Gap of a frustration-free condensate with 3 modes

N bosons with annihilators a, b, c have the Hamiltonian H/N, where H = B₁†B₁ + 3B₂†B₂ + 3B₃†B₃ + B₄†B₄ + 2B₅†B₅ + 3B₆†B₆ and
B₁ = a² − ab
B₂ = a² − ac
B₃ = a² − c²
B₄ = ab − bc
B₅ = ab − c²
B₆ = bc − c²
Bound the least nonzero level Δ as N → ∞.

All bounds are rounded outwards (lower ones down, upper ones up). The percentage width comes from the printed bounds.

H is a sum of positive terms hᵢⱼ, one for each pair of particles. On monomials in the creation operators it acts by differentiation, and is an integer matrix. Two particles: H = [[14,−1,−3,0,−6], [−2,4,0,−1,−4], [−6,0,3,0,0], [0,−1,0,4,−6], [−6,−2,0,−3,16]] on a²,ab,ac,bc,c²; and H = 0 on any other pair. So a pair term has norm at most 22.121.

Upper bounds. A condensate φ on which every B vanishes has zero energy. Move one boson to an eigenvector of the weighted sum of ∇B∇Bᵀ/|φ|². That state is an eigenstate of H/N up to an error of order 1/√N, so each nonzero eigenvalue x is at least Δ. For example, by amplitudes a:b:c,
0:1:0 has [[4,0,−1], [0,0,0], [−1,0,4]], x(x − 3)(x − 5) = 0, so Δ ≤ 3.
1:1:1 has [[19,1,−20], [1,6,−7], [−20,−7,27]]/3, x(3x² − 52x + 113) = 0, so Δ ≤ (26 − √337)/3 ≤ 2.5475.

Lower bounds. H² sums products of pair terms that coincide (≥ 0), share one particle (T) or are disjoint (R ≥ 0). If T + tR ≥ κH for n particles and some fixed t, averaging over the n-subsets of N particles gives T + tR(n − 3)/(N − 3) ≥ κH(N − 2)/(n − 2). For large N the left side is at most H², so Δ ≥ κ/(n − 2). For n = 3, κ is the least generalized eigenvalue away from the zero mode. On the class of connected states on which H acts:
a³,a²b,a²c,ab²,abc,ac²,b²c,bc²,c³: H = [[42,−2,−6,0,0,−6,0,0,0], [−6,22,0,−2,−4,−4,0,−6,0], [−18,0,20,0,−1,−6,0,0,−18], [0,−2,0,8,0,0,−2,−4,0], [0,−8,−2,0,11,−6,0,−2,−12], [−18,−4,−6,0,−3,22,0,0,0], [0,0,0,−2,0,0,8,−6,0], [0,−6,0,−4,−1,0,−6,24,−18], [0,0,−6,0,−2,0,0,−6,48]], T = [[1236,−92,−234,4,13,−164,0,12,108], [−276,278,56,−24,−67,−54,2,−84,156], [−702,56,348,0,29,−72,0,72,−684], [12,−24,0,34,6,8,−16,−42,72], [78,−134,58,12,110,−50,12,6,−450], [−492,−54,−72,8,−25,290,0,30,36], [0,2,0,−16,6,0,34,−68,108], [36,−84,72,−42,3,30,−68,386,−936], [108,52,−228,24,−75,12,36,−312,1590]], κ = −2.034
That proves nothing.

Lower bounds on Δ as n grows. Knabe's version uses only the n-particle gap ε and the pair term's norm, and the other columns are κ/(n − 2):
n | largest matrix | gap ε of H ≥ | Knabe (ε − 22.121)/(n − 2) | t = 0 | t = 1 | t = 100 | seconds
3 | 9 | 4.315 | none | fails (≈ −2.0) | fails (≈ −2.0) | fails (≈ −2.0) | 0.02
4 | 14 | 5.836 | none | fails (≈ −1.3) | fails (≈ −0.85) | 1.16 | 0.02
5 | 20 | 7.338 | none | fails (≈ −0.85) | fails (≈ −0.26) | 1.73 | 0.02
7 | 35 | 10.86 | none | fails (≈ −0.39) | 0.441 | 2.31 | 0.03
10 | 65 | 17.73 | none | fails (≈ −0.047) | 1.09 | 2.517 | 0.04
15 | 135 | 31.66 | 0.733 | 0.211 | 1.74 | 2.536 | 0.1
25 | 350 | 57.9 | 1.55 | 0.416 | 2.13 | 2.5415 | 0.7

So 2.5415 ≤ Δ ≤ 2.5475, a width of 0.24% of the upper bound. A worst state (uncertified) at n = 25, t = 100 has mean composition 33:35:32%, against 33:33:33% (100% in all before rounding) for the best condensate above.